Is there a gap in a chain of 3 species with biased exchange?

Each site of an infinite chain has the states |0⟩, |1⟩, |2⟩, and H = Σhᵢ, where hᵢ acts on 2 consecutive sites as 3P₁ + P₂, with orthogonal projectors on
P₁: 3|01⟩ − |10⟩
P₂: |12⟩ − 2|21⟩
Bound Δ, the infimum of the positive spectrum over all finite defects and domain walls between zero-energy states.

All bounds are rounded outwards (lower ones down, upper ones up). The percentage after “at least” comes from the printed bounds, and is rounded down.

The moves conserve the counts N(1) and N(2). Up to period 3, the repeating patterns on which no term acts are 0, 1, 2, 02, 002 and 022.

Upper bounds. H maps a finite defect in such patterns only to other shapes and positions of it, and any positive level among these is at least Δ (z is the Bloch phase per step, tried at ±1). A search of hundreds of defects for low levels gave these examples:
- …000 1 000… only hops, in steps of 1. On it 10H = 30 − 9z − 9z⁻¹. At z = 1 this is 6/5.
- …0202 1 0202… and …2020 1 2020… form a closed class, which travels in steps of 2. On it 10H = [[11,−4−9z⁻¹], [−4−9z,29]]. At z = 1 the lowest level is (4 − √10)/2 ≤ 0.4189.
- …111 2 111… only hops, in steps of 1. On it 5H = 5 − 2z − 2z⁻¹. At z = 1 this is 1/5.

On 3 sites, h₁+h₂ splits the strings on which it acts into connected classes:
001 010 100 (and 1 more with this spectrum): [[27,−9,0], [−9,30,−9], [0,−9,3]]/10, eigenvalues 0, 21/10, 39/10
012 021 102: [[29,−4,−9], [−4,8,0], [−9,0,3]]/10, characteristic polynomial x(50x² − 200x + 123), eigenvalues 0, (20 − √154)/10, (20 + √154)/10
112 121 211 (and 1 more with this spectrum): [[1,−2,0], [−2,5,−2], [0,−2,4]]/5, eigenvalues 0, 3/5, 7/5
120 201 210: [[2,0,−4], [0,27,−9], [−4,−9,11]]/10, characteristic polynomial x(25x² − 100x + 69), eigenvalues 0, (10 − √31)/5, (10 + √31)/5

On 4 sites, h₁+h₂+h₃ has these lowest classes:
0122 0212 0221 1022: [[29,−4,0,−9], [−4,10,−4,0], [0,−4,8,0], [−9,0,0,3]]/10, characteristic polynomial x(50x³ − 250x² + 315x − 99), eigenvalues 0, 0.479, 1.27, 3.25
1112 1121 1211 2111 (and 1 more with this spectrum): [[1,−2,0,0], [−2,5,−2,0], [0,−2,5,−2], [0,0,−2,4]]/5, characteristic polynomial x(x − 1)(25x² − 50x + 17), eigenvalues 0, (5 − 2√2)/5, 1, (5 + 2√2)/5
1122 1212 1221 2112 2121 2211: [[1,−2,0,0,0,0], [−2,6,−2,−2,0,0], [0,−2,5,0,−2,0], [0,−2,0,5,−2,0], [0,0,−2,−2,9,−2], [0,0,0,0,−2,4]]/5, characteristic polynomial x(x − 1)(25x² − 50x + 17)(25x² − 75x + 42), eigenvalues 0, (5 − 2√2)/5, (15 − √57)/10, 1, (5 + 2√2)/5, …

Lower bounds. Let εₘ be the least nonzero level of m consecutive terms with open ends. Terms more than 1 apart commute, so their products are ≥ 0, and ‖h‖ ≤ 3. Squaring the block and adding its translates, as Knabe did, then gives Δ ≥ (mεₘ − 3)/(m − 1), which no length below makes positive. Gosset and Mozgunov's weights j(m + 1 − j) on the terms give (ε₇ − 1/4) at m = 7. A semidefinite program also finds a γ for which H² − γH splits into positive m-term pieces and positive distant products, so Δ ≥ γ.
m | largest matrix | εₘ ≥ | in the class of | Gosset–Mozgunov | unknowns in the program | γ | seconds
2 | 3 | 3/5 | 112 | none | 2 | 0.199999 | 0.02
3 | 6 | 0.4343 | 1112 | none | – | not run | <0.01
4 | 10 | 0.3527 | 11112 | none | – | not run | 0.02
5 | 20 | 0.3071 | 111112 | none | – | not run | 0.04
6 | 35 | 0.2792 | 1111112 | none | – | not run | 0.1
7 | 70 | 0.2608 | 11111112 | 0.0108 | – | not run | 0.3

A short certificate, checked exactly, is M = {h₁,h₂} + ΣᵢΣ_P aᵢ(P) g(P) Pᵢ ≥ 0, where h = Σg(P) P:
projector | g | a₁, a₂ | g − Σa
P₁ | 3 | 3/2, 13/10 | 1/5
P₂ | 1 | 2/5, 2/5 | 1/5
The anticommutators have total weight 1 at distance 1, as in H², and farther terms commute and have products ≥ 0. So the translates of M add up to at most H² − (1/5)H, and Δ ≥ 1/5. On each class of connected states on which a term acts, M is
001 010 100 (and 1 more with this spectrum): [[351,−360,81], [−360,606,−162], [81,−162,45]]/100, characteristic polynomial x(5000x² − 50100x + 46683), eigenvalues 0, 1.04, 8.98
012 021 102: [[521,−124,−153], [−124,32,36], [−153,36,45]]/100, characteristic polynomial x(2500x² − 14950x + 369), eigenvalues 0, 0.0248, 5.96
112 121 211 (and 1 more with this spectrum): [[2,−6,4], [−6,18,−12], [4,−12,8]]/25, eigenvalues 0 (×2), 28/25
120 201 210: [[8,36,−28], [36,351,−189], [−28,−189,119]]/100, characteristic polynomial x(1250x² − 5975x + 966), eigenvalues 0, 0.168, 4.61

The certificate meets the last defect's level, so Δ = 1/5 exactly. The level ε₇ exceeds Δ by at least 30%.